LiHe⁴⁺ at a bond length of 0.8, 4dσ state: a lower bound for an excited state, by cutting at its nodes

An electron moves around two fixed nuclei on the z axis: A, of charge 3, at z = −0.4, and B, of charge 2, at z = 0.4. Its distances are a from A and b from B. In atomic units, without the constant Coulomb energy between A and B,
  H = −∇²/2 + V, with V = −3/a − 2/b.
Use the prolate spheroidal coordinates λ = 5(a + b)/4 and μ = 5(a − b)/4, and let p = λ² − μ², so that λ ≥ 1, −1 ≤ μ ≤ 1 and V = 5μ/(2p) − 25λ/(2p). The eigenfunctions with angular momentum 0 about the axis can be taken to be a function of λ times a function of μ. E is the energy of the one with one node in λ and two nodes in μ, named here by its united-atom limit. Numerically, E ≈ −0.816066 (computed). The task is to prove E ≥ −0.82 without a basis set.

On functions of λ and μ, 0.32p(H + 0.82) acts as the sum of
  L = −(λ² − 1)∂²/∂λ² − 2λ∂/∂λ + 0.2624λ² − 4λ and
  M = −(1 − μ²)∂²/∂μ² + 2μ∂/∂μ + 0.8μ − 0.2624μ².
Let F be L's eigenvalue with one node, and G be M's with two nodes. If −0.82 is replaced by a higher energy, F + G falls, because p > 0, and it vanishes at E. So the claim is that F + G ≥ 0. Numerically F ≈ −5.8365 and G ≈ 5.8778, so the two lower bounds can afford to lose 0.0413 between them.

To bound an eigenvalue with n nodes, cut the range at any n points. Vanishing there is n conditions, so by the min–max principle the eigenvalue is at least the lowest of the pieces' own lowest eigenvalues, for functions that vanish at the cuts. Nothing is lost if the cuts are at the true nodes. By Barta's inequality, a piece's lowest eigenvalue is at least the infimum of w = Lφ/φ, or Mφ/φ, for any smooth φ that is positive inside it. Take φ to be exp(−S) times a factor that vanishes at the cuts, with separate coefficients in S on each piece. Each round works on one variable, and first tries moving its cuts, if any are free to move. If there are none, or that wins back too little of the loss, it adds a term instead. The terms to try are drawn at random from a short list, with some constants sized from the computed mean of λ on its outermost piece. They are judged by the total over the pieces, since moving the cuts can share out a gain. Optimized values are only computed. The losses come from the printed numbers, as does the final percentage, which is rounded up.

A hydrogen-like 4d orbital with this energy has its radial node at r ≈ 2.34. At that distance from the axis in the midplane, λ = √(1 + 6.25r²), so first cut at λ = 5.9.
On 1 ≤ λ ≤ 5.9, with φ = (5.9 − λ) exp(−αλ),
  w = −α²(λ² − 1) + (2α − 4)λ + 0.2624λ² − 2α(λ² − 1)/(5.9 − λ) + 2λ/(5.9 − λ).
The best choice is α ≈ −0.067, for which inf w ≈ −7.79.
On λ ≥ 5.9, with φ = (λ − 5.9) exp(−αλ),
  w = −α²(λ² − 1) + (2α − 4)λ + 0.2624λ² + 2α(λ² − 1)/(λ − 5.9) − 2λ/(λ − 5.9).
The best choice is α ≈ 0.325, for which inf w ≈ −6.92.

First cut μ at the nodes of the united atom's spherical harmonic, μ = −0.58 and 0.58. With only μ in S, some piece has no bound (computed), so include μ² too.
On −1 ≤ μ ≤ −0.58, with φ = (−0.58 − μ) exp(−αμ − βμ²),
  w = 2β(1 − μ²) + (0.8 − 2α)μ − (4β + 0.2624)μ² − 2α(1 − μ²)/(−0.58 − μ) − 2μ/(−0.58 − μ) − 4βμ(1 − μ²)/(−0.58 − μ) − (1 − μ²)(α + 2βμ)².
The best choice is α ≈ 1.026 and β ≈ 0.1640, for which inf w ≈ 5.10.
On −0.58 ≤ μ ≤ 0.58, with φ = (0.58 + μ)(0.58 − μ) exp(−αμ − βμ²),
  w = 2β(1 − μ²) + (0.8 − 2α)μ − (4β + 0.2624)μ² − (6μ² − 2)/((0.58 + μ)(0.58 − μ)) − 4αμ(1 − μ²)/((0.58 + μ)(0.58 − μ)) − 8βμ²(1 − μ²)/((0.58 + μ)(0.58 − μ)) − (1 − μ²)(α + 2βμ)².
The best choice is α ≈ 0.040 and β ≈ −0.045, for which inf w ≈ 5.84.
On 0.58 ≤ μ ≤ 1, with φ = (μ − 0.58) exp(−αμ − βμ²),
  w = 2β(1 − μ²) + (0.8 − 2α)μ − (4β + 0.2624)μ² + 2α(1 − μ²)/(μ − 0.58) + 2μ/(μ − 0.58) + 4βμ(1 − μ²)/(μ − 0.58) − (1 − μ²)(α + 2βμ)².
The best choice is α ≈ −1.09 and β ≈ 0.236, for which inf w ≈ 6.54.

Round 1. The bounds lose 2.0 on F and 0.78 on G, so work on F. An attempt to move the cut gains little. The piece whose bound is furthest below its own computed level is λ ≥ 5.9, where the best S is about 0.32λ, for which w is 40.4, −2.4, −6.9, 0.1 and 51.6 at λ = 6.1, 7.3, 9.8, 15.9 and 28. Try another term in S:
  term | inf w on each piece
  ln(λ) | −6.14, −5.02
  λ² | −6.94, −6.92
  1/λ | −6.81, −5.48
  1/(10 + λ) | −6.68, −5.24
  ln(1 + λ) | −6.37, −5.19
On the unbounded piece, λ² or λ³ would send w to −∞, so neither is ever used there, and the last entry in such a row is just the old bound.
Keep ln(λ), which has the highest total, so that S = αλ + β ln(λ).

Round 2. The bounds lose 0.30 on F and 0.78 on G, so work on G. The lowest piece is −1 ≤ μ ≤ −0.58. A piece's level rises as it shrinks, so adjust the cuts numerically, towards equal bounds. Rounded, the new cuts are at μ = −0.623 and 0.5355, and inf w on the pieces is 5.8701, 5.8700 and 5.8711.

Round 3. The bounds lose 0.30 on F and 0.0078 on G, so work on F. The lowest piece is 1 ≤ λ ≤ 5.9. A piece's level rises as it shrinks, so adjust the cut numerically, towards equal bounds. Rounded, the new cut is at λ = 5.601, and inf w on the pieces is −5.8510 and −5.8520.

The bounds are now about −5.8520 and 5.8700, whose sum is safely positive. So it is enough to prove F ≥ −5.86 and G ≥ 5.86. On each piece, try subsets of the terms, and keep the fewest that leave room for rounding. Round their coefficients one at a time, optimizing the rest again. With these rounded coefficients, each piece's inequality is one for a polynomial on an interval, and is proved by Bernstein subdivision:
  1 ≤ λ ≤ 5.601: φ = (5.601 − λ) exp(−S) with S = 0.485λ − 1.72 ln(λ) gives w ≥ −5.86
  λ ≥ 5.601: φ = (λ − 5.601) exp(−S) with S = 0.506λ − 1.8 ln(λ) gives w ≥ −5.86
  −1 ≤ μ ≤ −0.623: φ = (−0.623 − μ) exp(−S) with S = 1.21μ + 0.2μ² gives w ≥ 5.86
  −0.623 ≤ μ ≤ 0.5355: φ = (0.5355 − μ)(0.623 + μ) exp(−S) with S = 0.132μ − 0.02μ² gives w ≥ 5.86
  0.5355 ≤ μ ≤ 1: φ = (μ − 0.5355) exp(−S) with S = −0.91μ + 0.2μ² gives w ≥ 5.86
Hence F + G ≥ 0, and E ≥ −0.82, which is within 0.49% of the computed E.